Landau levels with both Rashba and Dresselhaus coupling

An electron in the continuum plane has H = ½π² + 0.2(σ_xπ_y − σ_yπ_x) + 0.3(σ_xπ_x − σ_yπ_y), with π = p + ½(−y, x) for a field B = 1, Pauli matrices σ and ħ = m = e = 1. With n the Landau index, the parity (−1)ⁿσ_z is conserved. Enclose E, the second Landau level of parity −1.

Bounds, including intermediate ones, are rounded outwards (lower ones down, upper ones up). Relative gaps and percentages come from the printed numbers.

The state (n, σ_z) has energy (n + ½). The Rashba term joins (n, ↑) to (n + 1, ↓), with the squared element 2·1·0.2²(n + 1) = 0.08(n + 1). The Dresselhaus term joins (n, ↓) to (n + 1, ↑), with 0.18(n + 1). The sector is a chain with energies aᵢ and bonds bᵢ from i to i + 1:
i | n, spin | aᵢ | bᵢ²
0 | 0, ↓ | 0.5 | 0.18
1 | 1, ↑ | 1.5 | 0.16
2 | 2, ↓ | 2.5 | 0.54
3 | 3, ↑ | 3.5 | 0.32
4 | 4, ↓ | 4.5 | 0.9
5 | 5, ↑ | 5.5 | 0.48
6 | 6, ↓ | 6.5 | 1.26
7 | 7, ↑ | 7.5 | 0.64

Cutting the chain gives upper bounds. For lower bounds, Cauchy–Schwarz trades each bond b of the tail for shifts −w and −b²/w of its two sites. If the tail then stays above ε, there are at most as many levels below ε as negative pivots dᵢ = aᵢ − ε − bᵢ²/dᵢ₊₁.

Keep 3 sites, with w alternating between 0.29 and 0.12 from b₂ on. Site 3 becomes 3.5 − 0.12 − 0.54/0.29 ≥ 1.517, and site 4 becomes 4.5 − 0.29 − 0.32/0.12 ≥ 1.543. Every two sites these rise by 0.76 and 0.67. At ε = 1.469:
  d₂ = 1.031 − 0.29 ≈ 0.741
  d₁ = 0.031 − 0.16/0.741 ≈ −0.18492
  d₀ = −0.969 + 0.18/0.18492 ≈ 0.0044
With one negative pivot, E ≥ 1.469. The plain cut at ε = 1.515 has
  d₂ = 0.985
  d₁ = −0.015 − 0.16/0.985 ≈ −0.1774365
  d₀ = −1.015 + 0.18/0.1774365 ≈ −0.00055
With two negative pivots, E ≤ 1.515.

Keep 6 sites, with w alternating between 0.1 and 0.22 from b₅ on. Site 6 becomes 6.5 − 0.22 − 0.48/0.1 ≥ 1.4800000, and site 7 becomes 7.5 − 0.1 − 1.26/0.22 ≥ 1.6727272. Every two sites these rise by 0.40 and 0.36. At ε = 1.4711170:
  d₅ = 4.028883 − 0.1 ≈ 3.928883
  d₄ = 3.028883 − 0.9/3.928883 ≈ 2.79981026
  d₃ = 2.028883 − 0.32/2.79981026 ≈ 1.914589541
  d₂ = 1.028883 − 0.54/1.914589541 ≈ 0.746838213
  d₁ = 0.028883 − 0.16/0.746838213 ≈ −0.185353494
  d₀ = −0.971117 + 0.18/0.185353494 ≈ 0.00000038
With one negative pivot, E ≥ 1.4711170. The plain cut at ε = 1.4711235 has
  d₅ = 4.0288765
  d₄ = 3.0288765 − 0.9/4.0288765 ≈ 2.805489161
  d₃ = 2.0288765 − 0.32/2.805489161 ≈ 1.9148143947
  d₂ = 1.0288765 − 0.54/1.9148143947 ≈ 0.7468648327
  d₁ = 0.0288765 − 0.16/0.7468648327 ≈ −0.1853523577
  d₀ = −0.9711235 + 0.18/0.1853523577 ≈ −0.00000016
With two negative pivots, E ≤ 1.4711235.

In exact arithmetic, with gaps relative to the cyclotron energy 1:
sites | first w | lower | upper | relative gap | seconds
2 | 0.22 | 1.46 | 1.66 | 0.20 | 0.04
3 | 0.29 | 1.469 | 1.515 | 0.046 | 0.03
4 | 0.12 | 1.4709 | 1.4741 | 0.0032 | 0.04
5 | 0.23 | 1.47111 | 1.47136 | 2.5e-4 | 0.04
6 | 0.1 | 1.4711170 | 1.4711235 | 6.5e-6 | 0.04
8 | 0.094 | 1.4711170709 | 1.4711170756 | 4.7e-9 | 0.04

The eigenstate's weights on sites 0 to 5 are about 0.1254, 0.6571, 0.1885, 0.0278, 0.0011 and 6.6e-5 (uncertified). They give ⟨σ_z⟩ ≈ 0.370. Second-order perturbation theory from site 1 gives 1.5 + 0.18/1 − 0.16/1 ≈ 1.5200, which is above the best upper bound by 4.9% of 1.

The first three levels of each parity:
parity | level | lower | upper
+1 | 1 | 0.41194 | 0.41195
+1 | 2 | 1.27661 | 1.27662
+1 | 3 | 2.49194 | 2.49195
−1 | 1 | 0.33417 | 0.33418
−1 | 2 | 1.47111 | 1.47112
−1 | 3 | 2.25022 | 2.25023
The ground level has parity −1, and the first gap lies between 0.07776 and 0.07778.